Free energy of the Ising ferromagnet on the bilayer triangular lattice with two types of bond

The infinite bilayer triangular lattice has sites A and B in each cell (x,y). With a bare letter meaning cell 0, the bonds of type 1 are the translates of A–A(1,0), A–A(0,1), A–B, B–B(1,0) and B–B(0,1); those of type 2 are the translates of A–A(1,−1) and B–B(1,−1). Each site has a spin + or −, and δᵢⱼ is 1 for equal spins and 0 otherwise. The Boltzmann weight has a factor (5/4)^δᵢⱼ for each bond of type 1 and (5/2)^δᵢⱼ for each bond of type 2. Up to a shift of the energy's zero, that is H = −ΣJσᵢσⱼ with βJ₁ = 0.112 and βJ₂ = 0.458. Z sums these weights on a box of N sites with free boundaries. Bound p = lim (ln Z)/N, which is −βf per site.

Bounds are rounded outwards (lower ones down, upper ones up). Gaps and percentages come from the printed numbers.

Give the states +, − independent probabilities (11/12, 1/12) on every site. By Gibbs–Bogoliubov, p is at least any state's entropy plus its mean log weight, here 0.2868 + (305/144) ln(5/4) + (61/72) ln(5/2), so p ≥ 1.5357.

Order the sites by y, then x, then letter, and write the weight as a product of one factor W per site, which depends on that site and on a few earlier ones, its shield. Summing over the last site turns its W into a number R(shield), and so on backwards, so each site multiplies Z by between min R and max R. Moving a positive factor from some sites in one W to their translates in another leaves p unchanged, and can make R more even. Each site is numbered 0, and its shield 1, 2, … is the first k of its list, but always includes those before the semicolon, with which it interacts.
A: A(−1,0), A(1,−1), A(0,−1); A(2,−1), B(1,−1), B(−1,0), B(0,−1), B(2,−1), A(3,−1), A(−2,0), B(3,−1), B(−2,0)
B: A, B(−1,0), B(1,−1), B(0,−1); B(2,−1), B(3,−1), A(−1,0), A(2,−1), B(−2,0), A(1,−1), A(3,−1), A(−2,0)
Shield states are listed up to reversing all spins.

With nothing moved, only the sites that interact with site 0 matter.
A: W = (5/4)^(δ₀₁ + δ₀₃) · (5/2)^δ₀₂, so R(+++) = 125/32 + 1 = 157/32, R(++−) = R(+−−) = 25/8 + 5/4 = 35/8, R(+−+) = 25/16 + 5/2 = 65/16.
B: W = (5/4)^(δ₀₁ + δ₀₂ + δ₀₄) · (5/2)^δ₀₃, so R(++++) = 625/128 + 1 = 753/128, R(+++−) = R(+−++) = R(+−−−) = 125/32 + 5/4 = 165/32, R(++−+) = 125/64 + 5/2 = 285/64, R(++−−) = R(+−+−) = R(+−−+) = 25/16 + 25/8 = 75/16.
Hence 65/16 × 285/64 ≤ e^(2p) ≤ 157/32 × 753/128, and 1.447 ≤ p ≤ 1.682.

At k = 3, move factors from 2,3 of A to 0,1 of A and 3,4 of B to 0,2 of B.
A: W = (5/4)^(δ₀₁ + δ₀₃) · (5/2)^δ₀₂ · (11/10)^(δ₀₁ − δ₂₃), so R(+++) = 125/32 + 10/11 = 1695/352, R(++−) = 55/16 + 5/4 = 75/16, R(+−+) = 55/32 + 5/2 = 135/32, R(+−−) = 5/4 + 125/44 = 45/11.
B: W = (5/4)^(δ₀₁ + δ₀₂ + δ₀₄) · (5/2)^δ₀₃ · (15/14)^(δ₀₂ − δ₃₄), so R(++++) = 4.883 + 0.933 = 5.816, R(+++−) = 5.435, R(++−+) = 4.593, R(++−−) = 1.5625 + 2.9167 ≈ 4.479, R(+−++) = 4.896, R(+−+−) = 4.799, R(+−−+) = 4.911, R(+−−−) = 5.073.
Hence, rounding outwards, 45/11 × 4.479 ≤ e^(2p) ≤ 1695/352 × 5.817, and 1.454 ≤ p ≤ 1.667.

At k = 4, move factors from 1,2 of A to 0,4 of A; 1,3 of A to 0,2 of A; 2,3 of A to 0,1 of A; 2,4 of A to 1,0 of A and 3,4 of B to 0,2 of B.
A: W = (5/4)^(δ₀₁ + δ₀₃) · (5/2)^δ₀₂ · (7/6)^(δ₀₄ − δ₁₂) · (27/26)^(δ₀₂ − δ₁₃) · (9/8)^(δ₀₁ − δ₂₃) · (15/14)^(δ₀₁ − δ₂₄), so R(++++) = 4.591, R(+++−) = 4.443, R(++−+) = 3.651 + 1 = 4.651, R(++−−) = 4.603, R(+−++) = 4.616, R(+−+−) = 4.415, R(+−−+) = 4.447, R(+−−−) = 1.250 + 3.141 = 4.391.
B: W = (5/4)^(δ₀₁ + δ₀₂ + δ₀₄) · (5/2)^δ₀₃ · (20/19)^(δ₀₂ − δ₃₄), so R(++++) = 625/128 + 19/20 = 3733/640, R(+++−) = 815/152, R(++−+) = 1385/304, R(++−−) = 25/16 + 95/32 = 145/32, R(+−++) = 635/128, R(+−+−) = 725/152, R(+−−+) = 1475/304, R(+−−−) = 163/32.
Hence, rounding outwards, 4.391 × 145/32 ≤ e^(2p) ≤ 4.651 × 3733/640, and 1.495 ≤ p ≤ 1.651.

At k = 5, move factors from 1,2 of A to 0,4 of A; 2,3 of A to 0,1 of A; 2,4 of A to 1,0 of A; 1,3 of B to 0,5 of A; 2,3 of B to 0,5 of B and 3,4 of B to 0,2 of B.
A: W = (5/4)^(δ₀₁ + δ₀₃) · (5/2)^δ₀₂ · (6/5)^(δ₀₄ − δ₁₂) · (10/9)^(δ₀₁ − δ₂₃) · (13/12)^(δ₀₁ + δ₀₅ − δ₂₄), so R(+++++) = 4.924, R(++++−) = 4.656, R(+++−+) = 4.720, R(+++−−) = 4.501, R(++−++) = 4.723, R(++−+−) = 4.514, R(++−−+) = 4.646, R(++−−−) = 4.489, R(+−+++) = 4.945, R(+−++−) = 2.257 + 2.708 = 4.965, R(+−+−+) = 4.650, R(+−+−−) = 4.736, R(+−−++) = 4.573, R(+−−+−) = 4.672, R(+−−−+) = 1.3542 + 3.1154 ≈ 4.470, R(+−−−−) = 4.625.
B: W = (5/4)^(δ₀₁ + δ₀₂ + δ₀₄) · (5/2)^δ₀₃ · (12/13)^δ₁₃ · (9/8)^(δ₀₅ − δ₂₃) · (11/10)^(δ₀₂ − δ₃₄), so R(+++++) = 4.507 + 0.746 = 5.253, R(++++−) = 4.846, R(+++−+) = 4.992, R(+++−−) = 4.679, R(++−++) = 4.917, R(++−+−) = 4.961, R(++−−+) = 4.599, R(++−−−) = 4.759, R(+−+++) = 4.842, R(+−++−) = 3.278 + 1.298 = 4.576, R(+−+−+) = 4.832, R(+−+−−) = 4.669, R(+−−++) = 4.618, R(+−−+−) = 4.826, R(+−−−+) = 4.609, R(+−−−−) = 4.916.
Hence, rounding outwards, 4.469 × 4.576 ≤ e^(2p) ≤ 4.966 × 5.254, and 1.508 ≤ p ≤ 1.631.

Next, arbitrary moved factors are optimized for each side separately, the lower one by a local search, which tries breaking the symmetry only up to k = 10. The upper bound is then the Markov entropy decomposition, which replaces the entropy per site by that of a site given its shield. Gaps are relative to Δ = p − 1.4302, the gain over uniformly random states, which is 0.142 at the midpoint of the best bounds.
k | shield states | p ≥ | p ≤ | gap/Δ | time
3 | 12 | 1.555 | 1.658 | 73% | 0.1 s
4 | 16 | 1.557 | 1.637 | 56% | 0.1 s
5 | 32 | 1.561 | 1.607 | 32% | 0.1 s
6 | 64 | 1.562 | 1.602 | 28% | 0.2 s
8 | 256 | 1.564 | 1.588 | 17% | 0.5 s
10 | 1,024 | 1.566 | 1.582 | 11% | 4 s
12 | 4,096 | 1.566 | 1.579 | 9.2% | 26 s

Adding B(1,−1) for A and B(2,−1) for B at k = 5 divides the gap by 1.7, while adding B(−1,0) for A and B(3,−1) for B at k = 6 removes 13% of it. The Bethe approximation, 1.5598, lies 4.4% of Δ below the best lower bound. At k = 8, the upper bound is 1.682 with nothing moved, no better with one-site factors, 1.589 with pairs, no better with triples and 1.588 with four-site factors, as with all factors.

The local distribution that attains the k = 12 upper bound has, uncertified, ⟨δᵢⱼ⟩ = 0.701 on type 1 and ⟨δᵢⱼ⟩ = 0.781 on type 2, against 0.847 and 0.847 in the product state. With the weight (5/2)^(δᵢⱼ) changed to w^(δᵢⱼ), the bounds on p are these.
w | product state ≥ | k = 8 ≥ | k = 8 ≤
4/3 | 1.115 | 1.1432 | 1.1504
5/3 | 1.230 | 1.278 | 1.293
2 | 1.354 | 1.397 | 1.419
5/2 | 1.535 | 1.564 | 1.588
3 | 1.697 | 1.716 | 1.735
4 | 1.966 | 1.975 | 1.986
6 | 2.359 | 2.3632 | 2.3658